Am¹⁶⁺ with a weaker or stronger exclusion principle

The americium ion Am¹⁶⁺ has 79 electrons and a fixed nucleus, with H = Σᵢ(−½∇ᵢ² − 95/rᵢ) + W (continuum, nonrelativistic, atomic units), where W sums 1/rᵢⱼ over 3081 pairs. Suppose that the electrons were fermions with g spin states: g = 2 is the real case, and g = 79 has the same lowest energy as bosons. Bound the lowest energy E(g) for g = 1, 2, 3, 6, 8 and 79.

Bounds on energies and on their ratios are rounded outwards (lower ones down, upper ones up). Gaps and percentages come from the printed numbers.

Without W, shell n holds gn² particles at −4512.5/n²:

g | shell populations | Σ 1/(2n²) | E(g) ≥
1 | 1, 4, 9, 16, 25, 24 | 17/6 | −25571
2 | 2, 8, 18, 32, 19 | 219/50 | −39530
3 | 3, 12, 27, 37 | 181/32 | −51048
6 | 6, 24, 49 | 157/18 | −78719
8 | 8, 32, 39 | 61/6 | −91755
79 | 79 | 79/2 | −356488

Smearing the 79 electrons to Gaussians of width s lowers their repulsion, and their difference from a screening charge (charges q shaped like exp(−r²/a²)) has a positive Coulomb energy. Dropping that square gives Onsager's inequality W ≥ Σᵢu(rᵢ) − D, with u(r) = maxₛ[Σq erf(r/√(a² + s²))/r − 1/(√(2π)s)] and D = ΣΣqq′/√(π(a² + a′²)). That leaves independent electrons, whose lowest levels we add up. This holds for every g, with g(2l + 1) places in each level of −½∇² − 95/r + u.

For g = 1, (q, a) = (3.1, 0.032), (12.1, 0.11), (30.5, 0.32), (32.8, 0.86) gives D ≤ 6121.51 and, per electron, the lower bounds 1s −4174.21, 2s −836.09, 2p³ −825.93, 3s −266.56, 3p³ −260.35, 3d⁵ −248.14, 4s −98.12, 4p³ −94.52, 4d⁵ −87.48, 4f⁷ −77.35, 5s −38.88, 5p³ −36.88, 5d⁵ −32.99, 5f⁷ −27.44, 5g⁹ −20.45, 6s −17.07, 6p³ −16.05, 6d⁵ −14.11, 6f⁷ −11.45, 7s −9.05, 7p³ −8.56, 6g⁴ −8.38, so E(1) ≥ −12111.70 − 6121.51 ≥ −18234. Hartree–Fock for 1s 2s 2p³ 3s 3p³ 3d⁵ 4s 4p³ 4d⁵ 4f⁷ 5s 5p³ 5d⁵ 5f⁷ 5g⁹ 6s 6p³ 6d⁵ 6f⁷ 6g⁴ 7s 7p³ gives E(1) ≤ −18031.

For g = 2, (q, a) = (3.4, 0.021), (13.3, 0.075), (33, 0.22), (29.2, 0.58) gives D ≤ 9775.62 (the unrounded sum of self-energies near 220, 941, 1975, 586 and cross terms near 655, 573, 193, 2131, 749, 1753) and, per electron, the lower bounds 1s² −3988.90, 2s² −711.18, 2p⁶ −691.13, 3s² −191.54, 3p⁶ −181.23, 3d¹⁰ −161.46, 4s² −58.58, 4p⁶ −53.66, 4d¹⁰ −44.32, 4f¹⁴ −31.28, 5s² −21.48, 5p⁶ −19.43, 5d¹⁰ −15.74, 5f −11.13, so E(2) ≥ −18280.31 − 9775.62 ≥ −28056. Hartree–Fock for [Xe] 4f¹⁴ 5d¹⁰ 5f gives E(2) ≤ −27625.

For g = 3, (q, a) = (2.5, 0.014), (8.8, 0.044), (25.9, 0.12), (40.9, 0.37) gives D ≤ 12543.12 and, per electron, the lower bounds 1s³ −3848.34, 2s³ −629.31, 2p⁹ −600.86, 3s³ −152.39, 3p⁹ −139.47, 3d¹⁵ −115.04, 4s³ −42.96, 4p⁹ −37.82, 4d¹⁵ −28.53, 5s³ −17.18, 4f⁷ −16.91, so E(3) ≥ −23345.81 − 12543.12 ≥ −35889. Hartree–Fock for 1s³ 2s³ 2p⁹ 3s³ 3p⁹ 3d¹⁵ 4s³ 4p⁹ 4d¹⁵ 4f⁷ 5s³ gives E(3) ≤ −35263.

For g = 6, (q, a) = (4.5, 0.012), (18.8, 0.046), (26.5, 0.14), (28.9, 0.23) gives D ≤ 20429.11 and, per electron, the lower bounds 1s⁶ −3516.85, 2s⁶ −459.59, 2p¹⁸ −412.27, 3s⁶ −79.74, 3p¹⁸ −64.11, 3d²⁵ −36.80, so E(6) ≥ −33831.92 − 20429.11 ≥ −54262. Hartree–Fock for 1s⁶ 2s⁶ 2p¹⁸ 3s⁶ 3p¹⁸ 3d²⁵ gives E(6) ≤ −53108.

For g = 8, (q, a) = (3.4, 0.0093), (5.5, 0.021), (26.9, 0.056), (42.3, 0.2) gives D ≤ 23620.63 and, per electron, the lower bounds 1s⁸ −3355.76, 2s⁸ −404.38, 2p²⁴ −347.37, 3s⁸ −72.05, 3p²⁴ −56.28, 3d⁷ −31.31, so E(8) ≥ −40564.29 − 23620.63 ≥ −64185. Hartree–Fock for 1s⁸ 2s⁸ 2p²⁴ 3s⁸ 3p²⁴ 3d⁷ gives E(8) ≤ −62762.

For g = 79, (q, a) = (3.5, 0.0052), (21.4, 0.011), (36.7, 0.02), (17.2, 0.037) gives D ≤ 129903.54 (the unrounded sum of self-energies near 940, 16609, 26867, 3190 and cross terms near 6946, 7014, 1818, 38825, 10760, 16935) and, per electron, the lower bounds 1s⁷⁹ −1000.26, so E(79) ≥ −79020.54 − 129903.54 ≥ −208925. Hartree–Fock for 1s⁷⁹ gives E(79) ≤ −200558. By hand, 79 copies of exp(−ζr) with ζ = 95 − 5 × 78/16 = 70.625 give −79ζ²/2 ≤ −197021.

Each gap, split by evaluating the steps in the determinant, against its exchange and self-interaction energy X (uncertified):

g | gap | gap/upper bound's size | smearing loss | dropped square | the rest | X | gap/X
1 | 203 | 1.1% | 74 | 126 | 3 | 350 | 0.58
2 | 431 | 1.6% | 187 | 241 | 3 | 445 | 0.97
3 | 626 | 1.8% | 278 | 343 | 5 | 507 | 1.2
6 | 1154 | 2.2% | 508 | 637 | 9 | 651 | 1.8
8 | 1423 | 2.3% | 619 | 796 | 8 | 704 | 2.0
79 | 8367 | 4.2% | 3206 | 5092 | 69 | 1646 | 5.1

Thomas–Fermi theory would make E proportional to g^(2/3), which ratios of the bounds can test.

g | (g/2)^(2/3) | E(g)/E(2), certified | that scaling is
1 | 0.630 | 0.642 to 0.661 | too small
3 | 1.310 | 1.256 to 1.300 | too large
6 | 2.080 | 1.892 to 1.965 | too large
8 | 2.520 | 2.237 to 2.324 | too large
79 | 11.598 | 7.148 to 7.563 | too large

So the exclusion principle costs Am¹⁶⁺ between 172502 and 181300 hartree.